An electron in a layer with image forces and a magnetic field: local-energy bounds

In effective atomic units, H = −½ d²/dz² − 0.25/z + 18(z − 0.5)² acts in the 1D continuum region 0 < z < 1, with ψ = 0 on both walls. The 1/z term is the attraction to an image charge. A magnetic field B = 6 lies in the plane of the walls, and the momentum along them centres its parabola at z = 0.5. Bound E, the second level, from both sides.

Bounds, including intermediate ones, are rounded outwards (lower ones down, upper ones up). Gaps and shortfalls come from the printed numbers.

The terms 4.5 − 18z + 18z² are at least 0. Removing the wall at z = 1 lowers every level, to the Coulomb level n = 2, so E ≥ −0.25²/(2·2²) ≥ −0.007813. A share 0.04 of the kinetic energy holds −0.25/z above its level n = 1, −0.03125/0.04. The other 0.96 sees the empty cavity, whose second level exceeds 19.73, so E ≥ 0.96·19.73 − 0.03125/0.04 ≥ 18.15. The tangent 0.25/z ≤ (3/32)/z² + 1/6 turns the empty cavity's Bessel order 1/2 into 1/4. That function's second positive zero exceeds 5.906, so E ≥ 5.906²/2 − 1/6 ≥ 17.27.

Put z = x and write ψ = f(x). On 0 < x < 1,
  Hf = [−2x f″ − (1 − 18x + 72x² − 72x³)f]/(4x).
The boundary conditions are f(0) = 0 and f(1) = 0. Any such f with one simple node and a bounded local energy e = Hf/f is the second eigenfunction of H − e, with eigenvalue 0, so E lies between the extremes of e. The node is put at x = 1/2. For e to stay finite, f needs f″(0) = −½f′(0), f″(1) = 0 and f″(1/2) = 0.

Degree 6 allows:
  f = x(1 − x)(1 − 2x)(36 + 99x − 96x² − 4x³) = 36x − 9x² − 321x³ + 482x⁴ − 180x⁵ − 8x⁶,
  f′ = 36 − 18x − 963x² + 1928x³ − 900x⁴ − 48x⁵,
  f″ = −18 − 1926x + 5784x² − 3600x³ − 240x⁴,
  4x·Hf = 4509x² − 14001x³ + 4180x⁴ + 31800x⁵ − 61048x⁶ + 47520x⁷ − 12384x⁸ − 576x⁹,
  e = (4509 − 474x − 6260x² + 13968x³ − 6624x⁴ − 288x⁵)/(144 + 396x − 384x² − 16x³).
Expand both polynomials in x^j(1 − x)^(5 − j):
j | numerator | denominator | ratio
0 | 4509 | 144 | 31.3
1 | 22071 | 1116 | 19.8
2 | 36934 | 2640 | 14.0
3 | 37434 | 2648 | 14.1
4 | 23181 | 1120 | 20.7
5 | 4831 | 140 | 34.5
The denominators are positive, so f has no other zero and e is a weighted mean of the ratios. Rows 2 and 5, rounded outwards, prove 13.9 ≤ E ≤ 34.6.

Degree 9 does better:
  f = x(1 − x)(1 − 2x)(20 + 55x + 18x² − 52x³ − 198x⁴ + 256x⁵ − 80x⁶) = 20x − 5x² − 107x³ + 4x⁴ − 6x⁵ + 746x⁶ − 1244x⁷ + 752x⁸ − 160x⁹,
  f′ = 20 − 10x − 321x² + 16x³ − 30x⁴ + 4476x⁵ − 8708x⁶ + 6016x⁷ − 1440x⁸,
  f″ = −10 − 642x + 48x² − 120x³ + 22380x⁴ − 52248x⁵ + 42112x⁶ − 11520x⁷,
  4x·Hf = 1649x² − 1519x³ + 110x⁴ − 37338x⁵ + 95650x⁶ − 68832x⁷ − 54248x⁸ + 156976x⁹ − 146592x¹⁰ + 65664x¹¹ − 11520x¹²,
  e = (1649 + 3428x + 7096x² − 22906x³ + 12740x⁴ + 15200x⁵ − 34128x⁶ + 24192x⁷ − 5760x⁸)/(80 + 220x + 72x² − 208x³ − 792x⁴ + 1024x⁵ − 320x⁶).
Expand both polynomials in x^j(1 − x)^(8 − j):
j | numerator | denominator | ratio
0 | 1649 | 80 | 20.61
1 | 16620 | 860 | 19.33
2 | 77264 | 3852 | 20.06
3 | 184002 | 9324 | 19.73
4 | 240060 | 12548 | 19.13
5 | 191344 | 9396 | 20.36
6 | 83452 | 3860 | 21.62
7 | 17730 | 836 | 21.21
8 | 1511 | 76 | 19.88
Rows 4 and 6 prove 19.13 ≤ E ≤ 21.62. Subdivision sharpens that to 19.74 ≤ E ≤ 20.92, with e least near x = 0.32.

The next level is Δ ≈ 24.7 higher. Polynomials that share a numerical solution's node, near x = 0.4947, are fitted to flatten e about its energy. Checked exactly, they give:
degree | lower | upper | gap/Δ | seconds
8 | 19.1 | 21.0 | 0.077 | 0.01
10 | 20.12 | 20.30 | 0.0073 | 0.02
12 | 20.2207 | 20.2292 | 3.4e-4 | 0.03
14 | 20.22509 | 20.22544 | 1.4e-5 | 0.05
17 | 20.22527345 | 20.22527394 | 2.0e-8 | 0.06

At E ≈ 20.23 the eigenfunction's series begins x − 0.25x² − 5.22x³ − 2.13x⁴ + 10.5x⁵, and f/20 begins x − 0.25x² − 5.35x³ + 0.2x⁴ − 0.3x⁵. The printed f of degree 9 has ⟨z⟩ ≈ 0.4970, against 0.4999 for the eigenfunction (both uncertified). Its bounds are 0.048 Δ apart, while its mean energy is only 1.2e-4 Δ below E (from unrounded values). With the node held at 1/2, the fit of degree 17 gives only 19.6 ≤ E ≤ 20.9, a gap of 0.053 Δ. The comparison bounds fall short of the best upper bound by 0.82 Δ (free atom), 0.084 Δ (shared kinetic energy) and 0.12 Δ (inverse-square tangent).

Local-energy bounds on the same level with ∂ψ/∂z = −σψ at z = 1:
σ | lower | upper
0 | 11.992 | 11.993
1 | 13.027 | 13.028
10 | 17.366 | 17.367
∞ (ψ = 0) | 20.225 | 20.226